Local energies of the spin-(½, 1) XX two-leg ladder with single-ion anisotropy and a field along z

Each cell n ∈ ℤ has spins aₙ and bₙ of lengths ½ and 1 (ħ = 1), and

H = Σₙ [aˣₙaˣₙ₊₁ + aʸₙaʸₙ₊₁ + bˣₙbˣₙ₊₁ + bʸₙbʸₙ₊₁ + aˣₙbˣₙ + aʸₙbʸₙ + 0.25 (bᶻₙ)² − aᶻₙ − bᶻₙ].

Bound the ground-state energy per cell, e, by Barta's inequality with Jastrow functions.

Bounds are rounded outwards (lower ones down, upper ones and ⟨H⟩ up), but values after ≈ are rounded to the nearest. Gaps come from the printed bounds.

Turning a₁, b₂, a₃, b₄, … by π about z leaves no positive off-diagonal element. The ground state is then nonnegative, so for any ψ > 0, e is an average of the local energy Hψ/ψ per cell over configurations, and at least its minimum. For spins of length s and z component m, put ψ = φ Π √binomial(2s, s + m). A step from m to m ± 1 then contributes s ∓ m in place of a square root. A pattern lists the sites in the order a₁, b₁, a₂, … and repeats. In patterns, +, 0 and − are m = 1, 0 and −1.

For φ = 1 the local energy is −1.25 on ↑+, −2 on ↑0, −0.25 on ↑−, −1 on ↓0, −2.75 on ↑+↑−, −2.625 on ↑0↓+ and −3.25 on ↑−↓+, and a search of all patterns finds nothing lower than −3.25.

For φ = Πₙ u^(bᶻₙ) v^((bᶻₙ)²), lowering aᶻₙ and raising aᶻₙ₊₁ multiplies φ by 1; lowering bᶻₙ and raising bᶻₙ₊₁, by v^(−2bᶻₙ + 2bᶻₙ₊₁ + 2); lowering aᶻₙ and raising bᶻₙ, by u v^(2bᶻₙ + 1) (with the values before the move).

pattern | local energy | at u = 7/6, v = 7/6
↑+ | −1.25 | −1.2500
↑0 | −0.5 − v² − 0.5uv | −2.5417
↑− | 0.75 − uv⁻¹ | −0.2500
↓+ | −0.25 − u⁻¹v⁻¹ | −0.9847
↑0↓+ | −1.875 − 0.5u⁻¹v⁻¹ − 0.25uv | −2.5826
↑−↓+ | −0.25 − 0.5(u⁻¹v⁻¹ + uv⁻¹) − 2v⁻² | −2.5867

Each piece of the local energy depends on at most three consecutive spins, so a configuration is a path through overlapping words, and the lowest is a cycle. The table shows a few, including the lowest from a search of them all, the pattern ↑−↓+, so e ≥ −507/196 ≈ −2.5867.

For φ = Πₙ u^(bᶻₙ) v^(2 aᶻₙbᶻₙ) w^(2 aᶻₙaᶻₙ₊₁) t^(bᶻₙbᶻₙ₊₁), lowering aᶻₙ and raising aᶻₙ₊₁ multiplies φ by v^(−2bᶻₙ + 2bᶻₙ₊₁) w^(−2aᶻₙ₋₁ + 2aᶻₙ₊₂); lowering bᶻₙ and raising bᶻₙ₊₁, by v^(−2aᶻₙ + 2aᶻₙ₊₁) t^(−bᶻₙ₋₁ + bᶻₙ − bᶻₙ₊₁ + bᶻₙ₊₂ − 1); lowering aᶻₙ and raising bᶻₙ, by u v^(−2bᶻₙ − 1) w^(−2aᶻₙ₋₁ − 2aᶻₙ₊₁) t^(bᶻₙ₋₁ + bᶻₙ₊₁).

pattern | local energy | at u = 12/13, v = 12/13, w = 10/11, t = 7/8
↑+ | −1.25 | −1.2500
↑0 | −0.5 − t⁻¹ − 0.5uv⁻¹w⁻² | −2.2479
↑− | 0.75 − uvw⁻²t⁻² | −0.5966
↓+ | −0.25 − u⁻¹vw⁻²t⁻² | −1.8304
↑+↑0↓0 | −11/12 − (1/6)(u⁻¹v⁻¹w²t⁻¹ + v⁻²t⁻¹ + v²t⁻¹ + uv⁻¹t) − 0.5v⁻² | −2.2199
↑+↑−↑+↓0 | −0.3125 − 0.125u⁻¹v⁻¹w²t⁻² − 0.25(v⁻² + uvw⁻²t²) − 0.5v⁻²t² − t² | −2.1765
↑+↑−↑0↓+ | −1.1875 − 0.25(u⁻¹vw²t⁻¹ + v²t⁻² + uvw⁻²t) − 0.125(v² + uv⁻¹) | −2.1589
↑0↑0↑0↓+ | −0.6875 − 0.25(u⁻¹vw² + t⁻² + uv⁻¹t) − 0.75v² − 0.125uv⁻¹w⁻² | −2.2297

With words of seven spins, the search finds no cycle below the pattern ↑0, so e ≥ −3147/1400 ≈ −2.2479.

A matrix-product state of bond dimension 32 gives e ≤ −2.064. Each row below optimizes one factor for every product of z components of its type, but for the conserved total, whose factor affects only ⟨H⟩ and is tuned for that. Distances count places in the order above. The factors printed above were simplified, so a row of the same type can do better. A gap is the distance to −2.064 as a fraction of that bound's depth below the infinite-temperature energy of 1/6.

products | factors | e ≥ | gap | some lowest patterns | ⟨H⟩ in ψ | time without ⟨H⟩
one site | 2 | −2.583 | 23% | ↑0, ↑0↓+ | −1.850 | 0.01 s
pairs, distance ≤ 1 | 4 | −2.379 | 14% | ↑+↓0, ↑−↓+, ↑0↑0↓+ | −1.899 | 0.02 s
pairs, distance ≤ 2 | 6 | −2.200 | 6.1% | ↑+↑0↓0, ↑+↑−↑+↓0, ↑+↑−↑0↓+ | −1.997 | 0.06 s
pairs, distance ≤ 3 | 8 | −2.181 | 5.2% | ↑+↑+↓−, ↑+↑0↓0, ↑+↑−↓+ | −2.002 | 0.1 s
pairs, distance ≤ 4 | 10 | −2.133 | 3.1% | ↓+, ↑+↓0↑0, ↑+↑+↑−↓0 | −2.026 | 0.5 s
degree ≤ 4, distance ≤ 1 | 6 | −2.377 | 14% | ↑+↓0, ↑+↓−, ↑0↓+ | −1.903 | 0.04 s
degree ≤ 4, distance ≤ 2 | 16 | −2.195 | 5.9% | ↑+↑+↓−, ↑+↑0↓0, ↑+↑−↓+ | −1.994 | 0.1 s

So local energies and that state give −2.133 ≤ e ≤ −2.064. The lower bound comes from the optimized factors of the row “pairs, distance ≤ 4”, by a separate certificate that is not printed. For comparison, locally translation-invariant density matrices on seven spins give e ≥ −2.114 (2 s), a gap of 0.050, which is 1.4 times narrower than the 0.069 of local energies. Altogether, with those density matrices, −2.114 ≤ e ≤ −2.064.